Particular solutions in a notched hexagon

The vertices are A(7, 0), B(7, 2), C(9, 3), D(5, 8), E(4, 7) and F(0, 2), anticlockwise. Enclose the lowest eigenvalues of the continuum −∇² with hard walls.

Bounds are rounded outwards (lower ones down, upper ones up), and the relative error ε is rounded up.

In polar coordinates about a corner, with θ = 0 on the next side and continuous across the polygon, write [ν] = J_ν(0.769r) sin νθ. If ν is a multiple of 180°/angle, this vanishes on both adjacent sides. The sum u of the terms below solves −∇²u = 0.769²u exactly, and is fitted to be small on the walls. Every fit starts from an accurate finite-element estimate of the level.

corner | angle | terms | r, θ at (5, 3.5) | value there
A | 74.05° | −1.38[2.431] | 4.031, 29.7° | −0.5745
B | 243.43° | 0.91[0.739] + 0.02[1.479] − 1.54[2.218] − 0.37[2.958] | 2.500, 116.6° | 0.9595
C | 77.91° | −1.7[2.310] | 4.031, 44.2° | −0.7567
D | 83.66° | −0.29[2.152] | 4.500, 45.0° | −0.1353
E | 173.66° | 1.42[1.037] + 2.07[2.073] | 3.640, 54.6° | 1.3881
F | 67.29° | 0.26[2.675] | 5.220, 32.6° | 0.1156

side | u at its midpoint, corner by corner | proved bound on its size along the side
AB | 0.354 + 0.019 − 0.407 + 0.016 = −0.018 | 0.025
BC | 0.2813 − 0.0184 − 0.2546 − 0.0115 = −0.0032 | 0.020
CD | −0.165 + 0.183 − 0.003 = 0.015 | 0.036
DE | 0.1183 − 0.0330 − 0.0890 + 0.0012 = −0.0025 | 0.0090
EF | −0.201 + 0.225 − 0.012 − 0.022 = −0.010 | 0.021
FA | −0.038 − 0.143 + 0.016 + 0.191 = 0.026 | 0.031

On the disc of radius 2.5 about (5, 3.5), the angular mean of u is 0.997 J₀(0.769r), whose square integrates to 0.997²π×2.5²(J₀² + J₁²), with J₀ = 0.269 and J₁ = 0.581 at the rim. So ‖u‖ ≥ 2.82. Then ε = (wall maximum)√area/‖u‖ ≤ 0.036√35.5/2.82 ≤ 0.077, and Moler–Payne puts a level between 0.769²/(1 ± ε), in [0.549, 0.641]. It is λ₁, since finite elements prove λ₂ ≥ 1.38. Longer sums, with the wavenumber refitted, give:

terms | relative error ε | lower | upper | time
16 | 0.028 | 0.574 | 0.608 | 0.2 s
24 | 0.0051 | 0.5885 | 0.5947 | 0.3 s
32 | 0.0024 | 0.5901 | 0.5931 | 0.4 s
40 | 6.8×10⁻⁵ | 0.591582 | 0.591663 | 0.5 s
48 | 1.2×10⁻⁵ | 0.591615 | 0.591630 | 0.6 s

With one corner left out and all 32 terms placed at the others, ε is 0.21 without B (ν = 0.739), 0.0051 without E (ν = 1.037), 0.0011 without A (ν = 2.431), 0.00091 without C (ν = 2.310), 0.00062 without D (ν = 2.152) and 0.00059 without F (ν = 2.675).

Higher levels are enclosed in the same way, and numbered by finite-element bounds on their neighbours.

level | the one before ≤ | the next ≥ | ε, 48 terms | enclosure
2 | 0.592 | 1.49 | 2.5×10⁻⁵ | 1.395394 to 1.395465
3 | 1.40 | 2.31 | 6.4×10⁻⁵ | 1.51067 to 1.51087
4 | 1.52 | 2.63 | 5.1×10⁻⁵ | 2.35263 to 2.35288